Magnetization curves of an Ising model on the breathing pyrochlore lattice, with J₁, J₂, J₃ and J₄

The infinite breathing pyrochlore lattice has sites (0,0,0), (2,2,0), (2,0,2), (0,2,2), repeated with periods (5,5,0), (5,0,5) and (0,5,5), with metric R² = x² + y² + z². Each site has a spin σ = ±1, and H = Σ J σᵢσⱼ, counting each pair once, with couplings labelled by symmetry class.

class | R² | example | pairs per site
1 | 8 | (0,0,0) to (2,2,0) | 3/2
2 | 18 | (−3,−3,0) to (0,0,0) | 3/2
3 | 38 | (0,0,0) to (5,−3,2) | 6
4 | 50 | (0,0,0) to (−5,5,0) | 3

Bound the least energy per site E₀ at each magnetization M from 0 to 1/3, for (J₁, J₂, J₃, J₄) = (12, −5, 13, −2).

With spatial averages M = ⟨σ⟩ and C = ⟨σᵢσⱼ⟩, the energy per site is E = (3/2)J₁C₁ + (3/2)J₂C₂ + 6J₃C₃ + 3J₄C₄. An inequality that holds in every state of a small cluster can be averaged over all the cluster's symmetry images. That makes it a linear constraint on these moments in any configuration, periodic or not. Below, a, b, c, … are the values on a cluster's sites, in order, and brackets give the classes of their pairs. Coexisting domains of two structures attain the chord between their points (M, E). Kanamori's method proves a chord to be E₀ by writing E minus the chord as a sum of nonnegative terms.

For (12, −5, 13, −2), E = 18C₁ − (15/2)C₂ + 78C₃ − 6C₄. A search of periodic cells suggests these structures, with moments (M, C₁, C₂, C₃, C₄):
I: σ = −1 only where y ≡ 0, 7 mod 10 (8-site cell); (0, −1/3, 1, −1/3, −1/3); E = −75/2
II: σ = −1 only at (0,2,−8), (−3,2,−5), (0,5,−5), (−3,−3,0), (0,0,0), (2,2,0), (5,5,0), (0,−3,7), (−3,0,7), (5,2,7), (2,5,7), (2,0,12), with periods (10,0,0), (0,10,0), (5,5,20) (32-site cell); (1/4, −1/6, 1/3, −1/3, 1/6); E = −65/2
III: σ = −1 only where z ≡ 0, 7 mod 15 (12-site cell); (1/3, 1/9, 1/9, −1/3, 1/9); E = −51/2

On the equilateral triangle a (−5,2,−3), b (0,0,0), c (−3,5,2) [all pairs in class 3], ⟨(a+b+c)²⟩ = 3 + 6C₃ ≥ 1, as the sum is odd, so L₁ = 1 + 3C₃ ≥ 0.
On the regular tetrahedron a (0,0,0), b (2,2,0), c (2,0,2), d (0,2,2) [all pairs in class 1], ⟨(a+b+c+d−1)²⟩ = 5 − 8M + 12C₁ ≥ 1, so L₂ = 1 − 2M + 3C₁ ≥ 0.
On a (0,−3,−3), b (5,−5,0), c (0,0,0), d (5,−3,2), e (2,0,2) [bd, ce in class 1; ac, de in 2; ab, ae, be, cd in 3; ad, bc in 4], ⟨(a+b−c−d+e)²⟩ = 5 − 4C₁ − 4C₂ + 8C₃ − 4C₄ ≥ 1, so L₃ = 1 − C₁ − C₂ + 2C₃ − C₄ ≥ 0.
On a (0,−3,−3), b (−5,2,−3), c (−5,−5,0), d (−3,−3,0), e (0,0,0), f (2,2,0), g (−3,−5,2), k (−5,−3,2), l (2,0,2), m (0,2,2), add these lines, whose means follow the arrows:
  −2(a + b) − 3(c + d + e + f + g + l) − 5(k + m) → −32M
  3(cg + ck + fl + fm + gk + lm) + 2(dk + em) → 22C₁
  2de − 2(ad + ae) → −2C₂
  3(dm + ek) + 2(ac + af + ag + al + bd + be) + dl + eg → 20C₃
  2(bk + bm + km) → 6C₄
  ce + df − 2ab → 0, in a further class 4′, with R² = 50
Over 2¹⁰ states the least sum is −18, so L₄ = 9 − 16M + 11C₁ − C₂ + 10C₃ + 3C₄ ≥ 0.
Chord I–II is exact, as E − (20M − 75/2) = 20L₁ + 7L₂ + (57/8)L₃ + (3/8)L₄ ≥ 0.
On (7,0,−3), (5,−5,0), (0,0,0) [ab in 3; bc in 4; ac in a further class 5, with R² = 58], (a+b−c)² ≥ 1 gives 1 + C₃ − C₄ − C₅ ≥ 0. On the tetrahedron a (5,2,−3), b (7,−3,0), c (0,0,0), d (2,0,2) [cd in 1; ab, ac, ad, bd in 3; bc in 5], ⟨(a+b+c+d−1)²⟩ = 5 − 8M + 2C₁ + 8C₃ + 2C₅ ≥ 1, so 2 − 4M + C₁ + 4C₃ + C₅ ≥ 0. Adding these two cancels C₅ and leaves L₅ = 3 − 4M + C₁ + 5C₃ − C₄ ≥ 0.
On the tetrahedron a (0,0,0), b (5,5,0), c (2,0,2), d (−3,2,5) [ac in 1; ad, bc, cd in 3; ab in 4′; bd in a further class 8, with R² = 98], ⟨(a+b+c+d−1)²⟩ = 5 − 8M + 2C₁ + 6C₃ + 2C₄′ + 2C₈ ≥ 1, so 2 − 4M + C₁ + 3C₃ + C₄′ + C₈ ≥ 0. On a (5,0,−5), b (0,−3,−3), c (−3,−3,0), d (2,2,0) [bc in 2; ab, ad, bd in 3; cd in 4′; ac in 8], ⟨(a+b−c+d−1)²⟩ = 5 − 4M − 2C₂ + 6C₃ − 2C₄′ − 2C₈ ≥ 1, so 2 − 2M − C₂ + 3C₃ − C₄′ − C₈ ≥ 0. Adding these two cancels C₄′ and C₈ and leaves L₆ = 4 − 6M + C₁ − C₂ + 6C₃ ≥ 0.
On a (−5,0,−5), b (−3,2,−5), c (−3,0,−3), d (−5,2,−3), e (−3,−3,0), f (0,0,0), g (−8,2,0), k (2,2,0), l (−5,5,0), m (−3,7,0), o (−5,−3,2), p (−8,0,2), r (2,0,2), s (0,2,2), t (−3,5,2), u (−5,7,2), v (−5,0,5), w (−3,2,5), add:
  −2(o + p + v) − 4(a + b + e + g + k + m + r + u + w) − 6(c + d + f + l + s + t) → −78M
  2(ab + ac + ad + bc + bd + cd + fk + fr + fs + kr + ks + lm + lt + lu + mt + mu + rs + tu) → 36C₁
  cf + dl + st → 3C₂
  ae + ag + bf + bl + cg + ck + cl + co + cs + de + df + dm + dp + dt + ep + er + es + ev + fo + ft + fw + go + gt + gu + gv + kt + lp + ls + lw + ms + ow + pw + rw + sv + tv + uw → 36C₃
  eg + ew + gw → 3C₄
Over 2¹⁸ states the least sum is −36, so L₇ = 12 − 26M + 12C₁ + C₂ + 12C₃ + C₄ ≥ 0.
On a cluster of 18 sites, optimized weights (not listed), checked on all 2¹⁸ states, give L₈ = 63 − 132M + 37C₁ + 5C₂ + 72C₃ + 3C₄ ≥ 0.
Chord II–III is not proved: E − (84M − 8723/162) = (157/54)L₃ + 4L₅ + (947/162)L₆ + (7/18)L₇ + (14/81)L₈ ≥ 0 falls 28/81 short, at moments (25/81, −17/243, 67/243, −73/243, 47/243) for which no structure was found.

So in a field, with energy E − hM, M = 0 for 0 < h < 20. This leaves out the structures next to an unproved chord. A linear program at fixed M also bounds E₀, starting from the range that the one-site moment leaves each term alone (Fréchet's inequalities). The table gives its bound at the M of I, II and III as larger clusters are admitted, and the worst gap there, relative to the 1205/32 by which II beats a random arrangement with the same M, which has E = 165/32.

M | 0 | 1/4 | 1/3 | gap
each term alone (Fréchet) | −219/2 | −123/2 | −91/2 | 191%
plus L on ≤ 3 sites | −115/2 | −97/2 | −91/2 | 53%
plus L on ≤ 4 sites | −91/2 | −65/2 | −53/2 | 21%
plus L on ≤ 5 sites | −75/2 | −65/2 | −53/2 | 2.7%
plus L on ≤ 10 sites | −75/2 | −65/2 | −3001/114 | 2.2%
plus L on ≤ 18 sites | −75/2 | −65/2 | −51/2 | 0

The searches whose results were kept took 2 s.